Lowest energy at 5/2 flux quanta per cell in a rectangular lattice with plane group pg

A spinless charge in the infinite plane has H = (−i∇ − A)² + V, with

V = 0.5 C₁ + 0.6 C₂ − 0.4 C₃
C₁ = sin x sin y
C₂ = sin x cos y
C₃ = cos x cos 2y

The coordinates are the phases bᵢ·r of the cell's reciprocal basis, so ∇² = ∂x² + 0.75∂y², with energies in units of ħ²b₁²/2m. Reciprocal vectors G = (h, j) have integer entries, and |G|² = h² + 0.75j². Lengths are in units of 1/b₁. The field B = curl A is uniform, and B times the cell's area is 2π × 5/2. Bound the bottom E₀ of the spectrum.

Bounds are rounded outwards (lower ones down, upper ones up) unless marked ≈, and the factors exp(−X/2) and √(1 − exp(−X)) below are rounded up. Percentages come from the printed numbers.

The cell's area is 4π²/√0.75, so B ≈ 0.344581, and without V the Landau levels are (2n + 1)B. Term by term V ≥ −(0.5×1 + 0.6×1 + 0.4×1) = −1.5, and subdividing the cell proves V ≥ v = −0.798. Hence E₀ ≥ B + v ≥ −0.454. By the diamagnetic inequality, E₀ is also at least its value with no field, which plane waves put above −0.095. To mix the two, let K = (−i∇ − A)² ≥ B and write H = 0.5K + (0.5K + V). The bracket is at least the bottom of −0.5∇² + V, which plane waves put above −0.178. So E₀ ≥ 0.5B − 0.178 ≥ −0.006, better than either.

Let P project on the lowest Landau level. It turns a wave exp(iG·r) into exp(−X/2) times a unitary, with X = |G|²/2B. These are the waves of V and V²:

wave | G² | sum of coefficients' sizes ≤ | X | exp(−X/2) ≤
C₁ | 1.75 | 1 | 2.54 | 0.281
C₂ | 1.75 | 1 | 2.54 | 0.281
C₃ | 4 | 1 | 5.804 | 0.055
C₄ = cos 2y | 3 | 1 | 4.35 | 0.114
C₅ = sin 2y | 3 | 1 | 4.35 | 0.114
C₆ = cos 2x | 4 | 1 | 5.804 | 0.055
C₇ = sin 2x sin y | 4.75 | 1 | 6.89 | 0.032
C₈ = sin 2x cos y | 4.75 | 1 | 6.89 | 0.032
C₉ = cos 2x cos 2y | 7 | 1 | 10.2 | 0.007
C₁₀ = cos 2x sin 2y | 7 | 1 | 10.2 | 0.007
C₁₁ = sin 2x sin 3y | 10.75 | 1 | 15.6 | 0.001
C₁₂ = sin 2x cos 3y | 10.75 | 1 | 15.6 | 0.001
C₁₃ = cos 4y | 12 | 1 | 17.4 | 0.001
C₁₄ = cos 2x cos 4y | 16 | 1 | 23.2 | 0.001

So ‖PVP‖ ≤ 0.5×0.281 + 0.6×0.281 + 0.4×0.055 = 0.3311. Each wave leaks out of the level with amplitude √(1 − exp(−X)), so the squared coupling to higher levels is at most (0.5×0.96 + 0.6×0.96 + 0.4×0.999)² ≤ 2.119. It's also at most ‖PV²P‖, and
V² = 0.1925 + 0.0275 C₄ + 0.15 C₅ − 0.1125 C₆ + 0.1 C₇ − 0.12 C₈ − 0.0275 C₉ − 0.15 C₁₀ − 0.1 C₁₁ − 0.12 C₁₂ + 0.04 C₁₃ + 0.04 C₁₄
makes that at most 0.1925 + 0.0275×0.114 + 0.15×0.114 + 0.1125×0.055 + 0.1×0.032 + 0.12×0.032 + 0.0275×0.007 + 0.15×0.007 + 0.1×0.001 + 0.12×0.001 + 0.04×0.001 + 0.04×0.001 ≤ 0.228. The two blocks of H are at least B − 0.3311 ≥ 0.0134 and 3B + v ≥ 0.2357. The 2×2 matrix with that diagonal and squared coupling 0.228 gives E₀ ≥ −0.366, which is no improvement. From above, the level's Gaussian state damps each wave by exp(−X). Centred at (1/2, 7/6)π, where C₁ ≈ −0.50, C₂ ≈ −0.87 and C₃ ≈ 0, it gives E₀ ≤ 0.284.

The unitaries for (1, 0) and (0, 1) commute up to exp(±2πi × 2/5), so they reduce to 5×5 clock and shift matrices, times phases exp(iθ₁) and exp(iθ₂). Now let P keep N levels. At each θ, Ritz's method gives an upper bound. Any E < (2N + 1)B + v is a lower one if no eigenvalue falls below it on subtracting [PV²P − (PVP)²]/[(2N + 1)B + v − E] (Schur). The best state's energy is stationary in θ, so a grid of half-spacing δ misses it by at most ½Σ|V(G)|(|h| + |j|)²δ² ≈ 3.36δ², an allowance that the lower bounds include.

N | (2N + 1)B + v | E₀ ≥ | E₀ ≤ | width/(B − E₀) | allowance for θ | time
1 | 0.24 | −0.195 | 0.182 | 165% | 0.0041 | 0.4 s
2 | 0.92 | 0.007 | 0.178 | 75% | 0.0041 | 0.3 s
4 | 2.30 | 0.102 | 0.142 | 18% | 0.00046 | 4.4 s
8 | 5.06 | 0.1156 | 0.1185 | 1.3% | 0.00046 | 7.6 s
20 | 13.33 | 0.11626 | 0.11674 | 0.21% | 0.00046 | 28 s

So 0.11626 ≤ E₀ ≤ 0.11674, and the lattice lowers the energy by between 0.22784 and 0.22833. The lowest level's upper bound alone finds 71% of the proved 0.22784. At other fields:

flux quanta | B | E₀ | B − E₀
0 | 0 | [−0.095, −0.094] | [0.094, 0.095]
2 | 0.2757 | [0.055, 0.056] | [0.219, 0.221]
5/2 | 0.344581 | [0.11626, 0.11674] | [0.22784, 0.22833]
6 | 0.82699 | [0.460, 0.462] | [0.364, 0.367]